The magnetization curve of a spin-½ Heisenberg strip with two sites, one triangle and one square per cell

Each cell n ∈ ℤ has spins aₙ and bₙ of length ½ (ħ = 1), and

H = H₀ − h Sᶻ_total, with H₀ = Σₙ [aₙ·bₙ + aₙ·aₙ₊₁ + aₙ·aₙ₊₂ + bₙ·bₙ₊₂].

Bound M, the ground state's Sᶻ per cell, for h ≥ 0.

Bounds on energies, M and h are rounded outwards (lower ones down, upper ones up). Widths come from the printed bounds.

Let e(h) be the ground-state energy per cell. At h = 1.2, the translates of

K = 0.5 a₁·b₁ + 0.5 a₃·b₃ + 0.5 a₁·a₂ + 0.5 a₂·a₃ + a₁·a₃ + b₁·b₃ − 0.6 aᶻ₁ − 0.6 aᶻ₃ − 0.6 bᶻ₁ − 0.6 bᶻ₃

add up to H. The cluster also holds b₂, which this operator leaves free but the sectors count. The lowest sectors of K begin at −1.620 for total Sᶻ = −1 (15 states), −1.624 for 0 (20), −1.624 for 1 (15) and −1.255 for 2 (6). So e(1.2) ≥ −1.624.

Below, L ≤ e comes in the same way from clusters of up to eleven spins, with optimized weights. These are separate certificates, which are not printed, and L(1.2) = −1.38 improves on the bound from K. A matrix-product state with ⟨H₀⟩ ≤ ε and magnetization m (both rounded safely) gives e ≤ U = ε − hm, rounded up. Reversing all spins shows that M ≥ 0 for h > 0. A ground state at h is a trial state at h′, so (h′ − h)M ≤ U(h) − L(h′), and the best h′ on each side gives the last column. A cluster certificate proves M = 1 for h > 3.802.

h | ε | m | U | L | proved M
0 | −1.1738 | 0 | −1.1738 | −1.278 | within ±0.18
0.3 | −1.1738 | 0 | −1.1738 | −1.282 | 0 to 0.23
0.6 | −1.143 | 0.0591 | −1.1784 | −1.297 | 0 to 0.32
0.9 | −1.0753 | 0.15 | −1.2103 | −1.328 | 0 to 0.38
1.2 | −0.9907 | 0.2308 | −1.2676 | −1.38 | 0 to 0.45
1.5 | −0.885 | 0.3091 | −1.3486 | −1.463 | 0.05 to 0.51
1.8 | −0.7527 | 0.3892 | −1.4532 | −1.562 | 0.13 to 0.59
2.1 | −0.5861 | 0.4746 | −1.5827 | −1.665 | 0.22 to 0.67
2.4 | −0.3885 | 0.5624 | −1.7382 | −1.805 | 0.30 to 0.73
2.7 | −0.1705 | 0.6479 | −1.9198 | −1.988 | 0.42 to 0.79
3 | 0.0599 | 0.7288 | −2.1265 | −2.185 | 0.53 to 0.85
3.3 | 0.3221 | 0.812 | −2.3575 | −2.389 | 0.61 to 0.91
3.6 | 0.6081 | 0.8949 | −2.6135 | −2.635 | 0.74 to 0.96
3.9 | 1 | 1 | −2.9 | −2.9 | 1

The trial states stay at m ≈ 0 from h = 0 to 0.3, but with U − L up to 0.1082 there, M is held only loosely. The trial state at h = 0 has, averaged over n, ⟨aₙ·bₙ⟩ = −0.469, ⟨aₙ·aₙ₊₁⟩ = −0.058, ⟨aₙ·aₙ₊₂⟩ = −0.315 and ⟨bₙ·bₙ₊₂⟩ = −0.331.

At h = 0.3, the rows 0 and 1.2 give (−1.278 + 1.1738)/0.3 ≤ M ≤ (−1.1738 + 1.38)/0.9. That interval depends on the cluster (a run of sites in the order a₁, b₁, a₂, …) as follows. The row a₁…b₃ beats the −1.624 of K on the same cluster, because K has simple weights in place of the optimal ones.

best of up to three clusters of each length, by the sum of both L | L(0) | L(1.2) | M(0.3) | width, as a part of saturation | time
a₁…b₃ | −1.622 | −1.622 | 0 to 0.50 | 50% | 0.06 s
a₁…a₄ | −1.62 | −1.622 | 0 to 0.50 | 50% | 0.2 s
a₁…b₄ | −1.62 | −1.62 | 0 to 0.50 | 50% | 0.4 s
b₁…b₅ | −1.395 | −1.509 | 0 to 0.38 | 38% | 0.6 s
a₁…b₅ | −1.288 | −1.387 | 0 to 0.24 | 24% | 2 s
first table (up to 11 spins) | −1.278 | −1.38 | 0 to 0.23 | 23% | 5 s

The rounded table can't prove an exactly flat plateau, but it limits how wide one can be. A state of magnetization M has ⟨H₀⟩ ≥ L + hM for every row of the first table. To be a ground state it must lie at or below every trial energy, which is possible only between the fields listed here for chosen values of M.

M | ⟨H₀⟩ ≥ | lowest h | highest h
0 | −1.278 | 0 | (−0.9907 + 1.278)/0.2308 ≤ 1.25
1/2 | −0.605 | (−0.605 + 0.885)/(0.5 − 0.3091) ≥ 1.46 | (0.0599 + 0.605)/(0.7288 − 0.5) ≤ 2.91